A one-dimensional complex A₄B with contact forces

The real line holds four bosons A of mass 9 and charge −1 and one particle B of mass 5 and charge 6. H = Σpᵢ²/2mᵢ + Σgᵢⱼδ(xᵢ − xⱼ) over ten pairs (ħ = 1), with the charges' products g(AA) = 1 and g(AB) = −6. Is A₄B stable, and where is the bottom E of its spectrum?

Decimal bounds, including those on the margin of stability, are rounded outwards (lower ones down, upper ones up). Percentages come from the printed bounds.

A pair of reduced mass μ has the cusp exp(−κ|x|), with κ = −μg: κ(AA) = −1 × 9/2 = −9/2 and κ(AB) = 6 × 45/14 = 135/7. So AB is bound at −½ × 135/7 × 6 = −405/7.

Hall–Post: the internal kinetic energy is the sum of the pairs' relative ones with weights (mᵢ + mⱼ)/41, and each weight divides that pair's energy. Dropping the AA repulsion leaves E ≥ −4 × (405/7)/(14/41) = −33210/49 ≥ −677.7552.

Barta: E is at least the least Hψ/ψ of any positive ψ. The product ψ of the ten cusps cancels every δ, and decays in each gap at the rate a = Σκ of the pairs spanning it. With vᵢ = −∂ᵢ ln ψ/mᵢ, the three orderings up to reflection have
ordering | a | v | Hψ/ψ = −Σ½mv² | probability
AAAAB | 81/14, 144/7, 621/14, 540/7 | −9/14, −23/14, −37/14, −51/14, 108/7 | −729/392 − 4761/392 − 12321/392 − 23409/392 − 29160/49 = −68625/98 | 24/689
AAABA | 81/14, 144/7, 621/14, 81/14 | −9/14, −23/14, −37/14, 54/7, 9/14 | −729/392 − 4761/392 − 12321/392 − 7290/49 − 729/392 = −2745/14 | 320/689
AABAA | 81/14, 144/7, 144/7, 81/14 | −9/14, −23/14, 0, 23/14, 9/14 | −729/392 − 4761/392 − 4761/392 − 729/392 = −2745/98 | 345/689
The least value, in AAAAB, proves E ≥ −68625/98 ≥ −700.2552. The probabilities go as 1/Πa, halved for AABAA with no separate mirror image, and averaging gives E ≤ −13725/106 ≤ −129.4811.

The v need not be a gradient. Squaring ∂ᵢ + mᵢvᵢ proves E ≥ −max Σ½mv² whenever the separation speeds of two neighbours, before and after their exchange, add up to at least −2g: −2 for AA and 12 for AB. The optimum rounds to this, with v reversed and negated in mirror images.
ordering | v | Σ½mv²
AAAAB | 0, −0.65, −1.65, −2.65, 8.91 | 244.224
AAABA | −1.44, −2.44, −3.44, 4.41, 4.85 | 243.8451
AABAA | −3.15, −4.15, 0, 4.15, 3.15 | 244.305
In AAABA, for instance, AA has 2 × (−1) = −2, AB has 7.85 + 4.15 = 12 with AABAA and BA has 0.44 + 11.56 = 12 with AAAAB. Hence E ≥ −244.305.

For an upper bound, let the rate in a gap depend freely on the two groups that it separates: a = 22 for A–A₃B, 57 for B–A₄, 40.6 for A₂–A₂B and 52.2 for AB–A₃.
ordering | probability | v | Σ½mv² | contacts Σga
AAAAB | 0.1902 | −22/9, −31/15, −58/45, −8/15, 11.4 | 379.8 | 22 + 40.6 + 52.2 − 342 = −227.2
AAABA | 0.4929 | −22/9, −31/15, −58/45, 6.04, 22/9 | 171.7 | 22 + 40.6 − 313.2 − 132 = −382.6
AABAA | 0.3169 | −22/9, −31/15, 0, 31/15, 22/9 | 92.22 | 22 − 243.6 − 243.6 + 22 = −443.2
The unrounded entries give E ≤ −186.1521, and sums of 3, 8 and 24 such functions, with identical particles told apart and then symmetrized, give −196.8284, −198.8296 and −200.0151 (9.8 s).

Against E ≤ −200.0151, relative gaps are 239% for Hall–Post, 250% for Barta and 22% for the unrounded v, whose bound is −244.0876 (7 ms). Dropping the AA repulsion lowers that to −301.559. Uncertified, the optimum's multipliers (and the trial state) give probability 0.403 (0.474) to AAABA, 0.202 (0.283) to AABAA and 0.395 (0.243) to AAAAB, while ⟨δ⟩ is 6.86 (10.30) for AA and 22.06 (19.21) for AB.

The same bound on the fragments gives thresholds of at least −184.7851 for A + A₃B, at least −121.8915 for A₂ + A₂B, −405/7 for AB + A₃ and 0 for B + A₄. So A₄B is stable, by at least 15.2300, or about 7.6% of |E|.